Free energy of a spin-1/2 Heisenberg cluster of seven sites

Quantum spins a, b, c, d, e, f, g of size 1/2 have H = ΣJ S·S′ = a·e + b·e + c·e + d·e + e·f − (a·f + a·g + b·d + c·d). With ħ and Boltzmann's constant 1, bound F = −T ln Z at T = 1.

Bounds are rounded outwards (lower ones down, upper ones up), and the gaps between them come from the printed numbers.

There are 2⁷ = 128 states. With X = S(S + 1) = 3/4, the means mₙ of Hⁿ over them are m₁ = 0, m₂ = ΣJ²XX′/3 = (5×(3/4)² + 4×(3/4)²)/3 = 27/16 and, with three triangles, aef, bde and cde, m₃ = (2/3)ΣΠ(JX) − ΣJ³XX′/6 = (2/3)(−3×27/64) − (9/16)/6 = −15/16. Exact integer traces give the next ones as 1821/256, −1005/128, 161607/4096, −238329/4096.

Adding angular momenta, e·(a + b + c + d + f) ≥ −7/4, −a·(f + g) ≥ −1/2 and −d·(b + c) ≥ −1/2, so H ≥ −11/4. Likewise e·(a + b + c + d + f) ≤ 5/4, −a·(f + g) ≤ 1 and −d·(b + c) ≤ 1, so H ≤ 13/4.

Z/128 is the mean over the spectrum of φ(x) = exp(−x), whose derivatives alternate in sign. A Gauss, Radau or Lobatto rule replaces the spectrum by a few weighted nodes with the same first K moments. It fixes none, one or both of those two ends as nodes, and the others are the roots of an orthogonal polynomial. By Hermite's remainder it overestimates Z if it has a node at −11/4, and otherwise underestimates it.
K = 2: Radau gives (27/148) φ(−11/4) + (121/148) φ(27/44) ≈ 2.8537 + 0.4426, so F ≥ −6.045.
   Radau gives (169/196) φ(−27/52) + (27/196) φ(13/4) ≈ 1.449 + 0.005, so F ≤ −5.226.
K = 3: Lobatto gives (769/5560) φ(−11/4) + 0.8056 φ(57/232) + (313/5576) φ(13/4) ≈ 2.164 + 0.630 + 0.002, so F ≥ −5.881.
   Gauss, from the roots of 144x² + 80x − 243, gives 0.39545 φ(−1.6062) + 0.60455 φ(1.051) ≈ 1.971 + 0.211, so F ≤ −5.632.
K = 4: Radau, from the roots of 5008x² − 4248x − 4137, gives 0.09498 φ(−11/4) + 0.5136 φ(−0.5789) + 0.3914 φ(1.427) ≈ 1.486 + 0.916 + 0.094, so F ≥ −5.767.
   Radau, from the roots of 12304x² + 15144x − 16449, gives 0.29094 φ(−1.9252) + 0.68255 φ(0.6944) + 0.026510 φ(13/4) ≈ 1.995 + 0.341 + 0.001, so F ≤ −5.700.
K = 5: Lobatto, from the roots of 279632x² − 46984x − 277731, gives 0.08243 φ(−11/4) + 0.39776 φ(−0.91612) + 0.5071 φ(1.084) + 0.01271 φ(13/4) ≈ 1.2894 + 0.9942 + 0.1715 + 0.0005, so F ≥ −5.751.
   Gauss, from the roots of 11504x³ + 7120x² − 44537x − 1230, gives 0.18191 φ(−2.2895) + 0.5637 φ(−0.02750) + 0.2544 φ(1.698) ≈ 1.795 + 0.579 + 0.047, so F ≤ −5.736.
K = 6: Radau, from the roots of x³ − 0.8709x² − 2.608x + 1.124, gives 0.067234 φ(−11/4) + 0.23455 φ(−1.454) + 0.53694 φ(0.4019) + 0.16128 φ(1.923) ≈ 1.052 + 1.004 + 0.359 + 0.024, so F ≥ −5.744.
   Radau, from the roots of x³ + 1.3434x² − 2.9798x − 1.0754, gives 0.1524 φ(−2.399) + 0.4791 φ(−0.3248) + 0.3618 φ(1.380) + 0.006727 φ(13/4) ≈ 1.678 + 0.663 + 0.091 + 0.0003, so F ≤ −5.740.

Twenty traces took <0.01 s. Gaps are relative to −T ln 128 − F, which is 0.890 at the last row's midpoint.
K | F ≥ | F ≤ | gap
6 | −5.7435 | −5.7406 | 0.33%
7 | −5.74264 | −5.74218 | 0.052%
8 | −5.742409 | −5.742338 | 0.0080%
9 | −5.7423940 | −5.7423860 | 0.00090%
10 | −5.74238925 | −5.74238829 | 0.00011%
11 | −5.742389053 | −5.742388969 | 9.4×10⁻⁶%
For the lower bound at K = 6, the bond-by-bond floor −19/4 gives −5.7489, and the floor −2.74 from a certified diagonalization gives −5.7434.

The susceptibility has χT = tr M²e^(−H/T)/Z, with M = ΣSᶻ. The same rules bound that trace, on the spectrum weighted by M², and it is divided by the opposite bound on Z. The mean of M² over all states is ΣX/3 = 7/4, that of M²H is (2/9)ΣJXX′ = 1/8, and higher powers of H give 173/64, −305/128, 13163/1024, −43579/2048. With K = 12:
T | F ≥ | F ≤ | χT ≥ | χT ≤
4 | −19.628 | −19.627 | 1.714 | 1.715
2 | −10.154 | −10.153 | 1.690 | 1.691
1 | −5.743 | −5.742 | 1.743 | 1.744
1/2 | −3.934 | −3.933 | 2.090 | 2.091
1/4 | −3.246 | −3.244 | 2.53 | 2.55